Gap of an XYZ ferromagnet at its factorizing field on the tetragonal lattice

Spins ½ sit on the tetragonal lattice (each site has 4 in-plane bonds and 2 interlayer bonds). H sums a term h over the bonds: P + 3Q on in-plane bonds and (1/2)P + (3/2)Q on interlayer bonds, where P projects on 2|↑↑⟩ − 3|↓↓⟩ and Q on the singlet. Bound the least nonzero level Δ in the limit of large tori.

All bounds are rounded outwards (lower ones down, upper ones up). The percentage width comes from the printed bounds.

In Pauli matrices, h = 1 − (51/52)XX′ − (27/52)YY′ − (1/2)ZZ′ − (5/52)(Z + Z′) on in-plane bonds and h = 1/2 − (51/104)XX′ − (27/104)YY′ − (1/4)ZZ′ − (5/104)(Z + Z′) on interlayer bonds. The two uniform products of |↑⟩ ± (√6/3)|↓⟩ have zero energy, and overlap by 1/5 per site.

Upper bounds. Call one ground state's spin 0 and the orthogonal spin 1. Then h on in-plane bonds gives 01 the energy 51/26 and 11 the energy 1/13, with amplitude −27/26 for 01 ↔ 10 and −√6/13 for 01 ↔ 11; h on interlayer bonds gives 01 the energy 51/52 and 11 the energy 1/26, with amplitude −27/52 for 01 ↔ 10 and −√6/26 for 01 ↔ 11. Waves of a few flips become orthogonal to both ground states on large tori. One flip spread evenly over all sites costs 4 × 12/13 + 2 × 6/13 = 60/13. The normalized uniform waves of one flip, two on in-plane bonds and two on interlayer bonds have the matrix [[60/13,−4√3/13,−√6/13], [−4√3/13,205/13,0], [−√6/13,0,230/13]], whose lowest level gives Δ ≤ 4.59. Bloch waves of all configurations within 1 move of one flip (4 per cell, 0.04 s) give 4.59, and 99.8% of the best one's weight is on single flips. Allowing up to 4 moves gains nothing in the first 3 digits.

Lower bounds come from H² ≥ γH. In H², products of disjoint bonds are ≥ 0, and adjacent ones obey {h,h′} ≥ −c(h + h′), with c set by the worse parity sector of three spins:
in-plane then in-plane, on ↓↑↑, ↑↓↑, ↑↑↓, ↓↓↓: h + h′ = [[47,−39,0,−12], [−39,78,−39,0], [0,−39,47,−12], [−12,0,−12,36]]/26, {h,h′} = [[624,−1833,1665,−684], [−1833,3042,−1833,936], [1665,−1833,624,−684], [−684,936,−684,648]]/676, c = 0.8519 ≤ 0.852
in-plane then interlayer, on ↓↑↑, ↑↓↑, ↑↑↓, ↓↓↓: h + h′ = [[86,−78,0,−12], [−78,117,−39,0], [0,−39,55,−24], [−12,0,−24,54]]/52, {h,h′} = [[624,−1833,1665,−684], [−1833,3042,−1833,936], [1665,−1833,624,−684], [−684,936,−684,648]]/1352, c = 0.6087 ≤ 0.609
interlayer then interlayer, on ↓↑↑, ↑↓↑, ↑↑↓, ↓↓↓: h + h′ = [[47,−39,0,−12], [−39,78,−39,0], [0,−39,47,−12], [−12,0,−12,36]]/52, {h,h′} = [[624,−1833,1665,−684], [−1833,3042,−1833,936], [1665,−1833,624,−684], [−684,936,−684,648]]/2704, c = 0.4259 ≤ 0.426
Also h ≤ h² ≤ 3h on in-plane bonds and (1/2)h ≤ h² ≤ (3/2)h on interlayer bonds. So the weakest bonds, the in-plane ones, are left with γ = 1 − 6 × 0.852 − 4 × 0.609 ≈ −6.5, which proves nothing.

Knabe's argument squares the star of bonds at each site, which counts each adjacent pair once and each h² twice. The star of 6 has gap ≥ 0.865. Then the weakest bonds, the in-plane ones, are left with γ = 0.865 + 0.865 − 3 ≈ −1.3, which proves nothing.
The squares of bonds have gap ≥ 1.127 (a root of 338x³ − 3549x² + 8569x − 5634) or ≥ 1.587 (a root of 169x³ − 2366x² + 8062x − 7512). Square each instead, correct the count of h², and pay c for the adjacent pairs left over. Then the weakest bonds, the in-plane ones, are left with γ = 2 × 1.127 + 2 × 1.587 − 9 − 2 × 0.852 ≈ −5.3, which proves nothing.

A semidefinite program instead splits H² − γH, sharing out its nearby products and each P and Q among clusters so that every cluster's operator is ≥ 0:
clusters added | shapes so far | unknown weights | Δ ≥ | seconds
three connected sites | 4 | 10 | fails (≈ −4.7) | 0.02
a site with its neighbours and all their mutual bonds | 5 | 18 | 0.629 | 0.1
loops of 4 sites | 7 | 29 | 2.46 | 0.1
all connected sets of 4 | 21 | 125 | 2.64 | 0.2
all connected sets of 5 | 80 | 839 | 3.70 | 2
two loops with a common bond, up to 7 sites | 85 | 918 | 4.42 | 3
Without the products of disjoint bonds, the last row would give 0.662.

So 4.42 ≤ Δ ≤ 4.59, a width of 3.7% of the upper bound.